Counting the levels of a harmonic trap with a Gaussian plug

In the continuum in three dimensions, H = −½∇² + V(r) (ħ = 1, unit mass), with V(r) = r²/2 + 20e^(−0.5r²). For E = 8 and 6.4, limit the number N(ℓ) of levels below E with angular momentum ℓ, and the total Σ(2ℓ + 1)N(ℓ).

Limits and their constants are rounded outwards to the digits shown (lower ones down, upper ones up), before being turned into whole counts. The tables' limits and the percentages come from the printed numbers.

In t = ln r, N(ℓ) counts the levels of −d²/dt² − q below −λ², where λ = ℓ + ½ and q = r²(E − V)/0.5. At E = 8, q = 16r² − r⁴ − 40r²e^(−0.5r²), which peaks at r ≈ 3.0 and vanishes at 1.45 and 4.00. As q ≤ 59.04 ≤ 8.5², only ℓ ≤ 7 can count (Hardy). Each nodal interval needs its own share of ∫q₊^p dt, where q₊ = max(q, 0) (Bargmann for p = 1, otherwise Glaser–Martin–Grosse–Thirring):
∫q₊ dt ≈ 34.319, times 1/2, gives N ≤ 17.16/λ
∫q₊² dt ≈ 1544.1, times 3/16, gives N ≤ 289.6/λ³
∫q₊⁴ dt ≈ 3956800, times 945/8192, gives N ≤ 456500/λ⁷
Solvable wells in t, with y ∝ r^b, give both limits. Morse's c + A(2y − y²) has ⌈(√A − √(λ² − c))/|b| − ½⌉ levels. Pöschl and Teller's c + Ay/(1 + y)² has ⌈(√(A + b²/4) − 2√(λ² − c))/b − ½⌉ levels. A negative count means none. Interval arithmetic proves:
(a) Aimed at ℓ = 0, y = (r/3)² allows q ≥ −43.36 + 100(2y − y²), so N ≥ ⌈4.500 − √(λ² + 43.36)/2⌉.
(b) Aimed at ℓ = 5, y = (r/2.9)⁶ allows q ≤ 8.92 + 208y/(1 + y)², so N ≤ ⌈1.956 − √(λ² − 8.92)/3⌉ for λ² > 8.92.
(c) Aimed at ℓ = 0, y = (r/2.7)⁸ allows q ≤ 480y/(1 + y)², so N ≤ ⌈2.284 − λ/4⌉.
The table has the three integral limits that depend on λ, which are to be rounded down, and the lettered ones, which are to be rounded up. Then come the range that all the limits prove, and the true N from a validated node count.
ℓ | p=1 | p=2 | p=4 | (a) | (b) | (c) | proved | N
0 | 34.4 | 2320 | 58500000 | 1.19 | none | 2.16 | 2–3 | 2
1 | 11.5 | 85.9 | 26800 | 1.12 | none | 1.91 | 2 | 2
2 | 6.87 | 18.6 | 748 | 0.97 | none | 1.66 | 1–2 | 2
3 | 4.91 | 6.76 | 70.96 | 0.77 | 1.35 | 1.41 | 1–2 | 1
4 | 3.82 | 3.18 | 12.3 | 0.51 | 0.84 | 1.16 | 1 | 1
5 | 3.12 | 1.75 | 2.999 | 0.21 | 0.42 | 0.91 | 1 | 1
6 | 2.64 | 1.06 | 0.94 | −0.13 | 0.04 | 0.66 | 0 | 0
7 | 2.29 | 0.69 | 0.35 | −0.50 | −0.33 | 0.41 | 0 | 0
The total, 45, is bracketed by 2 + 6 + 5 + 7 + 9 + 11 = 40 and 3 + 6 + 10 + 14 + 9 + 11 = 53. For ℓ ≤ 7, Bargmann alone allows 241, and all the integrals 163. Numerically, as λ rises from ½, N drops at λ ≈ 2.66 and 6.31. These have Σλ ≈ 8.97 and Σλ³ ≈ 270.1, which are 52% and 93% of their Lieb–Thirring limits, 17.16 and 289.6.

At E = 6.4, q = 12.8r² − r⁴ − 40r²e^(−0.5r²), which peaks at r ≈ 2.8 and vanishes at 1.66 and 3.57. As q ≤ 32.73 ≤ 6.5², only ℓ ≤ 5 can count. The integrals are about 15.205, 385.06 and 305980, so N ≤ 7.603/λ, 72.20/λ³ and 35300/λ⁷.
(a) Aimed at ℓ = 0, y = (r/2.8)^(5/2) allows q ≥ −28.23 + 60(2y − y²), so N ≥ ⌈2.598 − 2√(λ² + 28.23)/5⌉.
(b) Aimed at ℓ = 4, y = (r/2.7)⁸ allows q ≤ 5.14 + 120y/(1 + y)², so N ≤ ⌈0.958 − √(λ² − 5.14)/4⌉ for λ² > 5.14.
(c) Aimed at ℓ = 0, y = (r/2.6)⁸ allows q ≤ 180y/(1 + y)², so N ≤ ⌈1.250 − λ/4⌉.
ℓ | p=1 | p=2 | p=4 | (a) | (b) | (c) | proved | N
0 | 15.3 | 578 | 4520000 | 0.46 | none | 1.13 | 1–2 | 1
1 | 5.07 | 21.4 | 2070 | 0.38 | none | 0.88 | 1 | 1
2 | 3.05 | 4.63 | 57.9 | 0.24 | 0.70 | 0.63 | 1 | 1
3 | 2.18 | 1.69 | 5.49 | 0.05 | 0.30 | 0.38 | 1 | 1
4 | 1.69 | 0.80 | 0.95 | −0.19 | −0.01 | 0.13 | 0 | 0
5 | 1.39 | 0.44 | 0.24 | −0.47 | −0.29 | −0.12 | 0 | 0
The total, 16, is bracketed by 1 + 3 + 5 + 7 = 16 and 2 + 3 + 5 + 7 = 17.